Frustrating spins 5/2 on a triangular prism

All 6 sites have spin s = 5/2. H = Σ J Sᵢ·Sⱼ over 9 bonds:
J = 1 on 1–2, 1–3, 4–5, 4–6
J = −1 on 1–4, 2–5, 3–6
J = x on 2–3, 5–6
As x rises from 0, bound the first point x* at which the ground state's total spin changes.

Bounds are rounded outwards (lower ones down, upper ones up), and the intercepts and slopes of the states' lines are rounded up. Percentages come from the printed bounds.

Write H = A + xB. For x ≤ 0, Lieb–Mattis applies to the sublattices {1,4} and {2,3,5,6}, of spins 2×5/2 = 5 and 4×5/2 = 10, so S = 5. Let E be the lowest energy with S = 5, and F that of the other 15 sectors. Certified diagonalization (0.5 s) gives, at x = 0:
S | multiplets | energy ≥ | slope ⟨B⟩ ≤
1 | 315 | −36.833 | −4.424
2 | 475 | −39.391 | −0.957
3 | 575 | −41.950 | 3.016
4 | 609 | −44.510 | 7.500
5 | 581 | −47.073 | 12.500
6 | 505 | −43.968 | 12.500
7 | 405 | −40.359 | 12.500
8 | 300 | −36.248 | 12.500
The 8 sectors left out have energy ≥ −34.275.

Split B into solvable pieces:
  S₂·S₃ ≥ −(5/2)×(5/2 + 1) = −8.75; likewise S₅·S₆
So B ≥ −2×8.75 = −17.5. By Weyl, F ≥ −44.51 − 17.5x while E's state at x = 0 gives E ≤ −47.072 + 12.5x, so x* ≥ 2.562/30 ≥ 0.0854.

E and F are concave, so they lie above their chords and below their states' lines ⟨A⟩ + x⟨B⟩. The spin holds while one of E's lines is under F's chords, and has changed once one of F's lines is under E's chords. A coarse scan first finds the spin changed at x = 1, so start there.
x = 1: E ≥ −34.573 with line −29.128 − 5.444x, and F ≥ −41.985 (S = 0) with line −34.068 − 7.915x.
  −47.072 + 12.5x minus F's chord is −2.562 at 0 and 7.413 at 1, so x* ≥ 1×2.562/9.975 ≥ 0.25.
  S = 4's line from x = 0, −44.509 + 7.5x, minus E's chord is 2.564 at 0 and −2.436 at 1, so x* ≤ 1×2.564/5 ≤ 0.5128.
x = 0.4: E ≥ −42.073 with line −47.072 + 12.5x, and F ≥ −41.51 (S = 4) with line −44.509 + 7.5x.
  [0, 0.4] is safe: at worst, at 0.4, −42.072 < −41.510.
  −47.072 + 12.5x minus F's chord is −0.562 at 0.4 and 7.413 at 1, so x* ≥ 0.4 + 0.6×0.562/7.975 ≥ 0.442.
x = 0.55: E ≥ −40.198 with line −47.072 + 12.5x, and F ≥ −40.385 (S = 4) with line −44.509 + 7.5x.
  −47.072 + 12.5x minus F's chord is −0.562 at 0.4 and 0.188 at 0.55, so x* ≥ 0.4 + 0.15×0.562/0.75 ≥ 0.5124.

So 0.5124 ≤ x* ≤ 0.5128. The width is 0.078% of the lower end, and Weyl's bound reached 17% of that end. To first order in x, S = 4 would cross at (−44.51 + 47.073)/(12.5 − 7.5) ≈ 0.513. Classical spins start to cant near 0.500. Further diagonalization finds a ground state with S = 4 at x = 0.514; S = 0 at x = 1; S = 2 at x = 1.5; S = 3 at x = 2; S = 4 at x = 3 and 5; S = 5 at x = 10.